⁷⁷Sr in the p3/2–f5/2–p1/2 shell model with pairing and quadrupole forces, spin 7/2

⁷⁷Sr is modelled as ten protons and eleven neutrons outside an inert ⁵⁶Ni core, in the finite basis of the orbits 1p3/2, 0f5/2 and 1p1/2 at ε = 0, 0.8 and 1.1 MeV. They interact only through isovector pairing of time-reversed states, with G = 0.3 MeV (so that a J = 0 pair in one orbit gains (j + ½)G), and the force −0.05 MeV·(r₁r₂/b²)² P₂(cos θ₁₂) between distinct nucleons, for oscillator orbitals of length b. Bound E, the lowest of the 24 levels with spin I = 7/2.

After allowing for any numerical error, bounds are rounded outwards (lower ones down, upper ones up). Gaps come from the printed numbers, and each set of other percentages is rounded to sum to 100%, counting any unlisted rest.

Diagonal elements of the interaction V, in MeV:
p3/2–p3/2, J = 0…3: −0.80, −0.04, 0.12, −0.04
p3/2–f5/2, J = 1…4: −0.17, 0.05, 0.10, −0.07 (T = 0) and −0.15, −0.004, 0.15, −0.04 (T = 1)
p3/2–p1/2, J = 1, 2: −0.20, −0.04 (T = 0) and 0.20, 0.04 (T = 1)
f5/2–f5/2, J = 0…5: −1.13, −0.15, −0.02, 0.10, 0.12, −0.08
f5/2–p1/2, J = 2, 3: 0.03, −0.14 (T = 0) and −0.03, 0.14 (T = 1)
p1/2–p1/2, J = 0, 1: −0.30, 0
Between J = 0 pairs in p3/2, f5/2, p1/2, V ≈ [−0.80, −0.78, −0.71; −0.78, −1.13, −0.76; −0.71, −0.76, −0.30].

Average over all determinants of protons (p3/2)⁴ (f5/2)⁶, neutrons (p3/2)⁴ (f5/2)⁶ (p1/2)¹. Pair counts times means of the unrounded V, isospin 0 then 1, are 10·(−0.0405) + 18·(−0.0325) for p3/2–p3/2, 24·(−0.0100) + 72·0.0100 for p3/2–f5/2, 2·(−0.1013) + 6·0.1013 for p3/2–p1/2, 21·(−0.0331) + 45·(−0.0137) for f5/2–f5/2 and 3·(−0.0700) + 9·0.0700 for f5/2–p1/2. With Σε = 10.7, this centroid, taken without regard to spin, is 9.70.

H is the sum over 210 pairs of V + (ε₁ + ε₂)/20, whose lowest eigenvalues, with their (J, T), are at least −2.248 (0, 1), −0.459 (1, 0), −0.377 (1, 0), −0.322 (2, 0) and −0.305 (2, 1). So E ≥ 210·(−2.248) ≥ −472.08. By Sasaki's bound one pair state holds at most (21 − 1)/2 = 10 pairs, so filling the multiplets gives E ≥ 30·(−2.248) + 30·(−0.459) + 30·(−0.377) + 50·(−0.322) + 70·(−0.305) ≥ −129.97.

Minimizing ⟨H⟩ over two-body density matrices that obey necessary conditions gives a lower bound. Coupled to good angular momentum, the matrix has 63 entries, with ⟨I²⟩ = 63/4 (which fixes the spin only on average) and ⟨T²⟩ ≥ 3/4. D, Q and G require ⟨O†O⟩ ≥ 0 for O = aa, a†a† and a†a, and T1 and T2 require ⟨O†O + OO†⟩ ≥ 0 for a†a†a† and a†a†a, in blocks labelled by the rank and isospin of O. Where a row's optimum clearly violates a block not yet imposed, one is named.
conditions | blocks, largest size | E ≥ | gap | violated eigenvalue | time
D | 10, 5 | −277.53 | 12487% | G(1, 0): −30 | 40 ms
DQ | 20, 5 | 7.82 | 134% | G(1, 0): −0.25 | 50 ms
DG | 22, 8 | 6.12 | 208% | Q(1, 0): −0.11 | 80 ms
DQG | 32, 8 | 8.70 | 96% | T2(1/2, 1/2): −0.064 | 0.1 s
+T1 | 45, 22 | 8.70 | 96% | T2(1/2, 1/2): −0.064 | 0.2 s
+T2 | 60, 66 | 9.11 | 78% | – | 1 s
From above, diagonalization (47 states, 50 ms) gives 10.92. So 9.11 ≤ E ≤ 10.92 MeV, with the lower bound from the +T2 row, whose own certificate isn't printed. Gaps to that upper bound are shares of 2.31 MeV, the depth of V's lowest eigenvalue.

In the trial state, the DQG certificate's squares make up its gap of 2.22 MeV (G 79%, Q 21%). Of its 12 G blocks, these matter most. Listed, from unrounded values, are the lowest eigenvalue at the DQ optimum, the MeV lost if the block is dropped, its squares' value in the trial state, and the main transitions in its leading square.
block | eigenvalue | loss | value | transitions
(1, 0) | −0.25 | 0.20 | 0.97 | 76% p3/2→p3/2, 20% p1/2→p3/2
(2, 0) | −0.09 | 0.074 | 0.32 | 81% p1/2→p3/2, 12% p3/2→p1/2
(1, 1) | −0.02 | 0.052 | 0.46 | 98% f5/2→f5/2

The orbits' occupations (uncertified), and the number of pairs in the fullest J = 0 isotriplet:
optimum | p3/2 | f5/2 | p1/2 | pairs
DQ | 7.66 | 10.34 | 3.01 | 3.99
DQG | 7.74 | 10.27 | 2.99 | 3.48
+T1 | 7.74 | 10.27 | 2.99 | 3.48
+T2 | 7.77 | 10.39 | 2.84 | 3.23
diagonalization | 7.97 | 10.93 | 2.10 | 2.98

With ⟨H⟩ ≤ 10.92 added, the last rung proves that the lowest state has, on average, 6.18 to 8.00 nucleons in p3/2, 8.99 to 11.56 in f5/2 and 1.85 to 4.00 in p1/2. So f5/2 holds at least 0.44 fewer than the 12 of simple filling.